An electron and a repulsive charge in a spherical cavity: local-energy bounds

In effective atomic units, H = −½∇² + 1/r acts in the 3D continuum region r < 1, with ψ = 0 at r = 1. Bound E, the lowest level with ℓ = 0, from both sides. Levels are counted within that sector.

Bounds, including intermediate ones, are rounded outwards (lower ones down, upper ones up). Gaps and shortfalls come from the printed numbers.

Since 1/r ≥ 1, and the lowest level without it is at least 4.934, E ≥ 5.934.

Put r = x and write the radial function as f(x). On 0 < x < 1,
  Hf = [−x f″ − 2f′ + 2f]/(2x).
The boundary condition is f(1) = 0. If f > 0 inside, E lies between the extremes of the local energy e = Hf/f (Barta). For e to stay finite, f needs f′(0) = f(0) (the cusp) and f″(1) = −2f′(1).

For f = a₀ + a₁x + a₂x² + a₃x³ that means a₀ − a₁ = 0, a₀ + a₁ + a₂ + a₃ = 0 and a₁ + 3a₂ + 6a₃ = 0, so f = 3 + 3x − 11x² + 5x³ = (1 − x)(3 + 6x − 5x²). Then e = (36 − 5x)/(3 + 6x − 5x²), which is least near x = 0.67 and greatest at x = 0, so 6.83 ≤ E ≤ 12.

Degree 5 allows:
  f = (1 − x)(2 + 4x − 5x³ + 2x⁴) = 2 + 2x − 4x² − 5x³ + 7x⁴ − 2x⁵,
  f′ = 2 − 8x − 15x² + 28x³ − 10x⁴,
  f″ = −8 − 30x + 84x² − 40x³,
  2x·Hf = 28x + 52x² − 150x³ + 74x⁴ − 4x⁵,
  e = (14 + 40x − 35x² + 2x³)/(2 + 4x − 5x³ + 2x⁴).
Expand both polynomials in x^j(1 − x)^(4 − j):
j | numerator | denominator | ratio
0 | 14 | 2 | 7.00
1 | 96 | 12 | 8.00
2 | 169 | 24 | 7.04
3 | 108 | 15 | 7.20
4 | 21 | 3 | 7.00
The denominators are positive, so f has no other zero and e is a weighted mean of the ratios. Rows 0 and 1 prove 7.00 ≤ E ≤ 8.00. Subdivision sharpens that to 6.99 ≤ E ≤ 7.47, with e least at x = 0.

Degree 8 does better:
  f = (1 − x)(63 + 126x − 6x² − 103x³ − 22x⁴ + 44x⁵ − x⁶ − 4x⁷) = 63 + 63x − 132x² − 97x³ + 81x⁴ + 66x⁵ − 45x⁶ − 3x⁷ + 4x⁸,
  f′ = 63 − 264x − 291x² + 324x³ + 330x⁴ − 270x⁵ − 21x⁶ + 32x⁷,
  f″ = −264 − 582x + 972x² + 1320x³ − 1350x⁴ − 126x⁵ + 224x⁶,
  2x·Hf = 918x + 900x² − 1814x³ − 1818x⁴ + 2022x⁵ + 78x⁶ − 294x⁷ + 8x⁸,
  e = (459 + 909x + 2x² − 907x³ + 104x⁴ + 143x⁵ − 4x⁶)/(63 + 126x − 6x² − 103x³ − 22x⁴ + 44x⁵ − x⁶ − 4x⁷).
Expand both polynomials in x^j(1 − x)^(7 − j):
j | numerator | denominator | ratio
0 | 459 | 63 | 7.2857
1 | 4122 | 567 | 7.2698
2 | 15095 | 2073 | 7.2817
3 | 28803 | 3962 | 7.2698
4 | 30741 | 4231 | 7.2657
5 | 18307 | 2513 | 7.2849
6 | 5643 | 776 | 7.2719
7 | 706 | 97 | 7.2784
Rows 4 and 0, rounded outwards, prove 7.2656 ≤ E ≤ 7.2858. Subdivision sharpens that to 7.2731 ≤ E ≤ 7.2858, with e least near x = 0.47.

The next level in the sector is Δ ≈ 15.5 higher. Polynomials fitted to flatten e about a numerical solution's energy, checked exactly, give:
degree | lower | upper | gap/Δ | seconds
5 | 7.12 | 7.44 | 0.021 | 0.006
7 | 7.2708 | 7.2780 | 4.6e-4 | 0.01
9 | 7.274295 | 7.274391 | 6.2e-6 | 0.02
11 | 7.27434271 | 7.27434354 | 5.4e-8 | 0.02

At E ≈ 7.274 the eigenfunction's series begins 1 + x − 2.09x² − 1.56x³ + 1.37x⁴ + 0.848x⁵, and f/63 begins 1 + x − 2.10x² − 1.54x³ + 1.29x⁴ + 1.05x⁵. The printed f of degree 8 has ⟨r⟩ ≈ 0.5257, against 0.5257 for the eigenfunction (both uncertified). Its bounds are 8.2e-4 Δ apart, while its mean energy is only 2.1e-9 Δ above E (from unrounded values). The comparison bound falls short of the best upper bound by 0.086 Δ (potential's minimum).

Local-energy bounds on the lowest level at four values of ℓ:
ℓ | lower | upper
0 | 7.274 | 7.275
1 | 11.926 | 11.927
2 | 18.234 | 18.235
3 | 25.928 | 25.929
So E lies below every level of ℓ = 1, 2 and 3.